Delsarte–Yudin bounds for 43 pure states on ℂP⁴ with the Gaussian core exp(−6r²)

N = 43 pure states of a system with 5 levels act as classical particles. Unit vectors x and y have the distance r = √(1 − |⟨x,y⟩|²). The energy E sums exp(−6r²) over all 903 pairs, and E₀ is its minimum.

Bounds are rounded outwards (lower ones down, upper ones up). Gaps come from the printed bounds.

With t = |⟨x,y⟩|², a pair has f(t) = exp(6t − 6). The zonal polynomials of ℂP⁴ are P₁ = (5t − 1)/4, P₂ = (21t² − 12t + 1)/10, P₃ = (84t³ − 84t² + 21t − 1)/20, P₄ = (330t⁴ − 480t³ + 216t² − 32t + 1)/35, … By the addition theorem, each structure factor S_k = 1 + (2/43) Σ_pairs P_k(t) is a sum of squares. For h = Σ c_k P_k,
E = 924.5 c₀ − 21.5 h(1) + Σ_pairs (f − h) + 21.5 Σ_(k≥1) c_k S_k,
so E₀ ≥ 924.5 c₀ − 21.5 h(1) if h ≤ f and c₁, c₂, … ≥ 0.

Where should h touch f? The uniform moments are ⟨t^j⟩ = 1/5, 1/15, 1/35, … If S₁ to S_m vanished, a particle's 42 partners would have Σ t^j = 43⟨t^j⟩ − 1 = 38/5, 28/15, 8/35, … up to j = m. Rule m, the Gauss or Radau quadrature for these sums, puts w partners at each root t of a polynomial. As f's derivatives are nonnegative, its Hermite interpolant there is an h ≤ f. Each has c_k ≥ 0, and proves E₀ ≥ 21.5 Σ w f. The last column is the rule's own 1 + Σ w P_(m+1)(t), which no real configuration can make negative. All entries are calculated from the unrounded t and w.
m | polynomial | t (w) | f(t) | lower bound | S_(m+1)
1 | 105t − 19 | 0.181 (42) | 0.007341 | 6.62 | −1.0
2 | t(57t − 14) | 0 (11.06), 0.246 (30.94) | 0.002479, 0.01082 | 7.7878 | 0.97
At m = 3, 189t² + 42t − 16 has a root outside (0, 1). Rule 2 has S₄ = 1.5, S₅ = 0.52, S₆ = 1.2, S₇ = 0.97, S₈ = 0.99, and nothing negative up to k = 14, so by duality those degrees add nothing.

For an explicit h of degree 2, round the nodes to 0, 0.25, 0.25 (doubled where h is tangent). Calculated unrounded and shown to 7 decimals, f's divided differences are
order 0: 0.0024788, 0.011109, 0.011109
order 1: 0.034521, 0.066654
order 2: 0.128532
h = 0.0024788 + 0.034521t + 0.128532t(t − 0.25)
= 0.0024788 + 0.002388t + 0.128532t²
= 0.0115251 + 0.0606679 P₁ + 0.0612057 P₂.
Here f − h = t(t − 0.25)² f⁽³⁾(ξ)/6 ≥ 0, h(1) = 0.1333987 and E₀ ≥ 7.786.

The best of 1000 numerical descents has, numerically, 8 kinds of site, with t from 0 to 0.315. Its verified energy gives 7.7878 ≤ E₀ ≤ 7.8570. Random positions average 14.194, so the correlation energy (the amount that the upper bound saves) is 6.337. Relative to the correlation energy, the gap is 20% at degree 1 and 1.1% at 2.

Of the remaining gap of 0.0692, Σ (f − h) supplies 54.0% (all shares are uncertified, and from unrounded values). Here the trial's pairs are assigned to the relaxed optimum's nearest shell in t:
r | partners, relaxed | partners, trial | share of gap
0.869 | 30.9 | 30.65 | 36.8%
1.000 | 11.1 | 11.35 | 17.2%
The S_k supply 46.0%. Forbidding P_k at degree 2 adds the last column to the relative gap. A 0 means zero within the solvers' tolerance.
k | c_k | relaxed S_k | trial S_k | share of gap | loss
1 | 0.0600 | 0 | 0.0017 | 3.1% | 88%
2 | 0.0600 | 0 | 0.023 | 42.9% | 18%

No slack term can exceed the gap, so a ground state has every r ≥ 0.58 (by interval bounds on the last f − h; the trial's least is 0.828) and S₁ ≤ 0.0692/(21.5c₁) ≤ 0.054.